Spin conditions in density-matrix bounds: methylmagnesium chloride (CH₃MgCl) with C–H1 at 1.6 Å, (6e, 6o)

The model geometry is C3v, with these bond lengths in Å: Mg–C 2.08; Mg–Cl 2.21; each C–H 1.10. Angles: C–Mg–Cl 180°, H1–C–Mg 111°. From there C–H1 is set to 1.6 Å, the pieces moving rigidly. H is the Coulomb Hamiltonian of 6 electrons in the 6 natural orbitals of a CASSCF/def2-SVP solution, averaged equally over ³A′ and ¹A′, with 16 inner orbitals (13 a′, 3 a″) kept full. This finite model is defined by its integrals in double precision, and its lower bounds say nothing about the continuum.

Orbitals (Cs labels; main atomic weights):
1 (a′): σ(C–H2, C–H3); H2/H3 1s 42%, C 2s 35%
2 (a″): σ(C–H2, C–H3); C 2p 57%, H2/H3 1s 42%
3 (a′): σ(Mg–C); C 2p 68%, Mg 3s 16%
4 (a′): σ*(Mg–C); Mg 3s 50%, C 2s 13%, C 2p 10%
5 (a″): σ*(C–H2, C–H3); H2/H3 1s 55%, C 2p 39%
6 (a′): σ*(C–H2, C–H3); H2/H3 1s 52%, C 2s 22%

The determinant Φ with occupations |221100⟩ and unpaired spins up lies at −698.3193 hartree. E is H's lowest triplet eigenvalue, in millihartree (mEh) from there, and −E will be called the correlation energy. How much does each way of imposing the spin tighten the lower bound, and can the bounds order the triplet and the singlet of this H?

Energy bounds are rounded outwards (lower ones down, upper ones up). The gaps and percentages that follow come from the printed numbers.

⟨H⟩ is linear in the one- and two-electron density matrices (the moments), so its minimum under conditions that every state obeys is a lower bound, here certified in interval arithmetic. The minimizing moments are called the optimum. With annihilators a, occupations n = a†a and their total N, ⟨B†B⟩ ≥ 0 for any linear combination B of monomials aa (D), a†a† (Q) or a†a (G). For aaa (T1) or a†aa (T2), the three-electron terms cancel in ⟨B†B + BB†⟩ ≥ 0. T2′ is ⟨B†B + CC†⟩ ≥ 0, where C is of type a†aa and B adds single annihilators to it.

Full CI (93 ³A′ functions) gives a state Ψ with the leading weights |221100⟩ 0.979, |111111⟩ 0.0067, |201120⟩ 0.0048, |021102⟩ 0.0027, |211110⟩ 0.0014, |201102⟩ 0.0013 and occupations 1.984, 1.977, 0.999, 1.000, 0.021, 0.018. Ψ proves E ≤ −36.010 and is numerically exact, so a lower bound's gap to that is its own slack. The lowest singlet (¹A′, led by |222000⟩ 0.971, |112011⟩ 0.0063) is at most −198.501, the lowest quintet (⁵A′, led by |211110⟩ 0.821, |121101⟩ 0.169) is at most 606.8 and the lowest septet (⁷A′, led by |111111⟩ 1.00) is at most 1325.6.

With only ⟨X(N − 6)⟩ = 0, for X = 1 or a†a, every spin is admitted, so the singlet caps the bound at −198.501. ⟨X(S_z − 1)⟩ = 0 admits every S ≥ 1. ⟨S²⟩ = 2 on spin-averaged moments admits mixtures, such as 5/6 singlet and 1/6 septet (5/6×0 + 1/6×12 = 2). Those trial states give 5/6×(−198.501) + 1/6×1325.6 ≈ 55.5, which is above E, so this mixture does no harm. One can also fix ⟨S²⟩ together with any S_z of the triplet. In the top component, S_z = 1, which is Ψ's and has 4 ↑ and 2 ↓ electrons, ⟨S₋S₊⟩ = 2 − 1×2 = 0, so ⟨XS₊⟩ = 0 as well.

Lower bounds on E, with gaps over the correlation energy:
imposed | moments | DQG | DQG+T1 | DQG+T1+T2′ | seconds | ⟨S²⟩ at DQG
no spin | 204 | −202.0 (461%) | −199.3 (453%) | −198.6 (452%) | 0.2/0.3/1.2 | 0.00
S², averaged | 204 | −47.70 (32%) | −37.074 (3.0%) | −36.355 (0.96%) | 0.2/0.3/1.2 | 2.00
S_z = 1 alone | 500 | −37.432 (3.9%) | −36.107 (0.27%) | −36.019 (0.025%) | 0.5/1/5.2 | 2.00
S², S_z = 0 | 500 | −47.61 (32%) | −36.924 (2.5%) | −36.280 (0.75%) | 0.5/0.9/4.8 | 2.00
S², S_z = 1, S₊ | 500 | −37.412 (3.9%) | −36.104 (0.26%) | −36.018 (0.022%) | 0.6/1.0/5.3 | 2.00

The top component closes 88% of the averaged DQG gap. In a true triplet, the projection theorem gives that component's n↑, n↓ = n/2 ± 1/2 ⟨s·S⟩ for an orbital with occupation n and spin s. At the DQG optima (uncertified):
orbital | n↑, n↓ in Ψ | top component | averaged n | averaged ⟨s·S⟩ | implied n↑, n↓
1 | 0.993, 0.992 | 0.992, 0.991 | 1.974 | 0.011 | 0.993, 0.982
2 | 0.989, 0.989 | 0.988, 0.988 | 1.962 | 0.018 | 0.990, 0.972
3 | 0.998, 0.001 | 0.998, 0.002 | 1.054 | 0.968 | 1.011, 0.043
4 | 1.000, 0.001 | 0.999, 0.001 | 0.948 | 0.974 | 0.961, −0.013
5 | 0.011, 0.009 | 0.012, 0.010 | 0.034 | 0.018 | 0.026, 0.008
6 | 0.010, 0.008 | 0.010, 0.008 | 0.027 | 0.011 | 0.019, 0.008
No triplet has n₃↑ = 1.011 or n₄↓ = −0.013.

Even in the top component, the DQG optimum violates T1, for example on orbitals 2 [σ(C–H2, C–H3)] and 5, 6 [σ*(C–H2, C–H3)]. Take B₁ = a₆↓a₆↑a₂↑ and B₂ = a₅↓a₅↑a₂↑ (braces are anticommutators).
rounded mean of | Ψ | DQG
{B₁†, B₁} = n₂↑n₆↑n₆↓ + (1−n₂↑)(1−n₆↑)(1−n₆↓) = 1 − n₂↑ − n₆↑ − n₆↓ + n₂↑n₆↑ + n₂↑n₆↓ + n₆↑n₆↓ | 0.00948 | 0.00986
{B₂†, B₂} = n₂↑n₅↑n₅↓ + (1−n₂↑)(1−n₅↑)(1−n₅↓) | 0.00216 | 0.00068
{B₁†, B₂} = [n₂↑ + (1−n₂↑)]a†₆↑a†₆↓a₅↓a₅↑ = a†₆↑a†₆↓a₅↓a₅↑ | 0.00383 | 0.00356
In the last column the cross term's size exceeds the Cauchy–Schwarz limit √(0.00986×0.00068) = 0.00259. For B = B₁ − 2B₂, ⟨B†B + BB†⟩ = 0.00986 + 4×0.00068 − 4×0.00356 = −0.00166, against 0.00280 in Ψ. Alone, this 2×2 block gives E ≥ −37.397, closing 1.1% of the gap.

There too, the DQG optimum violates T2, for example on orbitals 1, 2 [σ(C–H2, C–H3)] and 6 [σ*(C–H2, C–H3)]. Take B₁ = a†₆↓a₂↓a₁↓ and B₂ = a†₂↑a₆↑a₁↓.
rounded mean of | Ψ | DQG
{B₁†, B₁} = n₁↓n₂↓(1−n₆↓) + (1−n₁↓)(1−n₂↓)n₆↓ = n₆↓ + n₁↓n₂↓ − n₁↓n₆↓ − n₂↓n₆↓ | 0.9812 | 0.9823
{B₂†, B₂} = n₁↓(1−n₂↑)n₆↑ + (1−n₁↓)n₂↑(1−n₆↑) | 0.0028 | 0.0008
{B₁†, B₂} = [n₁↓ + (1−n₁↓)]a†₂↑a†₂↓a₆↓a₆↑ = a†₂↑a†₂↓a₆↓a₆↑ | −0.0360 | −0.0341
In the last column the cross term's size exceeds the Cauchy–Schwarz limit √(0.9823×0.0008) = 0.0280. For B = B₁ + 22B₂, ⟨B†B + BB†⟩ = 0.9823 + 484×0.0008 − 44×0.0341 = −0.1309, against 0.7524 in Ψ. Alone, this 2×2 block gives E ≥ −37.408, closing 0.3% of the gap.

With averaged moments, the DQG optimum violates T1, for example on orbitals 1, 2 [σ(C–H2, C–H3)], 4 [σ*(Mg–C)] and 5, 6 [σ*(C–H2, C–H3)]. Take B₁ = a₅↑a₄↓a₁↑ and B₂ = a₆↑a₄↓a₂↑.
rounded mean of | averaged Ψ | DQG
{B₁†, B₁} = n₁↑n₄↓n₅↑ + (1−n₁↑)(1−n₄↓)(1−n₅↑) = 1 − n₁↑ − n₄↓ − n₅↑ + n₁↑n₄↓ + n₁↑n₅↑ + n₄↓n₅↑ | 0.0068 | 0.0061
{B₂†, B₂} = n₂↑n₄↓n₆↑ + (1−n₂↑)(1−n₄↓)(1−n₆↑) | 0.0071 | 0.0053
{B₁†, B₂} = [n₄↓ + (1−n₄↓)]a†₁↑a†₅↑a₆↑a₂↑ = a†₁↑a†₅↑a₆↑a₂↑ | −0.0062 | −0.0094
In the last column the cross term's size exceeds the Cauchy–Schwarz limit √(0.0061×0.0053) = 0.0057. For B = B₁ + B₂, ⟨B†B + BB†⟩ = 0.0061 + 0.0053 − 2×0.0094 = −0.0074, against 0.0015 in the averaged Ψ.

The singlet is bounded with averaged moments and ⟨S²⟩ = 0. With the top component's bounds and the two trial energies, that encloses its height above the triplet.
conditions | singlet ≥ | at least | at most
DQG | −201.79 | −201.79 − (−36.010) = −165.780 | −198.501 − (−37.412) = −161.089
DQG+T1 | −199.205 | −199.205 − (−36.010) = −163.195 | −198.501 − (−36.104) = −162.397
DQG+T1+T2′ | −198.563 | −198.563 − (−36.010) = −162.553 | −198.501 − (−36.018) = −162.483
DQG proves that the singlet is the lower of the two in these orbitals, and the last rung pins the splitting to a width of 0.070, or 0.043% of the trial energies' difference.